Anisotropic chiral Rabi model: fifth level of a sector

A doublet (σz = ±1, σ₊ = σ₋† = |↑⟩⟨↓|) couples to untruncated oscillators a and b. In units of a's quantum,
H = a†a + b†b + 0.5σz + 0.4(aσ₊ + a†σ₋) + 1.5(b†σ₊ + bσ₋).
Enclose the fifth-lowest eigenvalue E among the states that H connects to |0,0,↓⟩ (no quanta in a, none in b).

Bounds are rounded outwards (lower ones down, upper ones up). Gaps come from the printed numbers.

aσ₊ annihilates |0,0,↓⟩, and b†σ₊ and a†σ₋ alternately generate |0,0,↓⟩, |0,1,↑⟩, |1,1,↓⟩, |1,2,↑⟩, |2,2,↓⟩, …. In this chain d(n) = ⟨n|H|n⟩ and β(n) = ⟨n−1|H|n⟩², counting sites from 0.
|j,j,↓⟩: d(2j) = j + j − 0.5 = 2j − 0.5, β(2j) = 0.16j.
|j,j+1,↑⟩: d(2j+1) = j + (j+1) + 0.5 = 2j + 1.5, β(2j+1) = 2.25(j+1).
Thus d = −0.5, 1.5, 1.5, 3.5, 3.5, 5.5, 5.5, 7.5, … and β = 0, 2.25, 0.16, 4.5, 0.32, 6.75, 0.48, 9, ….

For any weight q > 0, a link can lower the energy by at most qψ(n)² + (β/q)ψ(n−1)², by a completed square. So H ≥ diag R, with R(n) = d(n) − q(n) − β(n+1)/q(n+1) and q(0) = 0. For the tail, q(2j) = 0.4j and q(2j+1) = 0.9(j+1) give
R(2j) = 2j − 0.5 − 0.4j − 2.5 = 1.6j − 3,
R(2j+1) = 2j + 1.5 − 0.9(j+1) − 0.4 = 1.1j + 0.2.
Beyond site 11, R(n) ≥ R(12) = 6.6 ≥ x = 3.249, so there the pivots of H − x, eliminated inwards by p(n) = d(n) − x − β(n+1)/p(n+1), are at least q(n). From q(12) = 2.4, rounding down:
p(11): 8.251 − 0.96/2.4 → 7.851
p(10): 6.251 − 13.5/7.851 → 4.531
p(9): 6.251 − 0.8/4.531 → 6.074
p(8): 4.251 − 11.25/6.074 → 2.398
p(7): 4.251 − 0.64/2.398 → 3.984
p(6): 2.251 − 9/3.984 → −0.009
p(5): 2.251 + 0.48/0.009 → 55.584
p(4): 0.251 − 6.75/55.584 → 0.129
p(3): 0.251 − 0.32/0.129 → −2.23
p(2): −1.749 + 4.5/2.23 → 0.268
p(1): −1.749 − 0.16/0.268 → −2.347
p(0): −3.749 + 2.25/2.347 → −2.791
With four negative pivots, Sylvester's law of inertia allows at most four levels below x, so E ≥ 3.249.

Cutting the chain after site 11 can only raise each level (Ritz). At x = 3.252, rounding up:
p(11): 8.248 → 8.248
p(10): 6.248 − 13.5/8.248 → 4.612
p(9): 6.248 − 0.8/4.612 → 6.075
p(8): 4.248 − 11.25/6.075 → 2.397
p(7): 4.248 − 0.64/2.397 → 3.981
p(6): 2.248 − 9/3.981 → −0.012
p(5): 2.248 + 0.48/0.012 → 42.248
p(4): 0.248 − 6.75/42.248 → 0.089
p(3): 0.248 − 0.32/0.089 → −3.347
p(2): −1.752 + 4.5/3.347 → −0.407
p(1): −1.752 + 0.16/0.407 → −1.358
p(0): −3.752 + 2.25/1.358 → −2.095
Five are negative, so E < 3.252.

Likewise, with more digits and enough sites to converge, for levels 1 to 6:
level | uncoupled | lower | upper
1 | −0.5 | −1.3222 | −1.3221
2 | 1.5 | 0.0893 | 0.0894
3 | 1.5 | 1.6343 | 1.6344
4 | 3.5 | 2.3340 | 2.3341
5 | 3.5 | 3.2507 | 3.2508
6 | 5.5 | 4.8668 | 4.8669
Levels 3 and 4 stay at least 0.699 apart.

Levels 4 to 6 have the mean spacing D ≈ 1.27. Each row is a separate certificate, whose pivots keep more digits than the worked ones.
last site kept | lower (pivots) | upper (chain cut there) | gap/D | time
4 | 1.80 (tail) | 5.02 | 2.5 | 4 ms
5 | 1.80 (tail) | 4.88 | 2.4 | 4 ms
7 | 3.20 | 3.34 | 0.11 | 4 ms
9 | 3.2480 | 3.2526 | 0.0036 | 4 ms
12 | 3.2507475 | 3.2507520 | 3.5e-6 | 4 ms
14 | 3.250749579 | 3.250749591 | 9.4e-9 | 5 ms
(tail): set by the least R further out.

The uncertified eigenvector's largest weights are 57.5% on |3,3,↓⟩, 32.7% on |3,4,↑⟩ and 4.5% on |2,2,↓⟩, with ⟨a†a⟩ ≈ 2.99, ⟨b†b⟩ ≈ 3.33 and ⟨σz⟩ ≈ −0.320.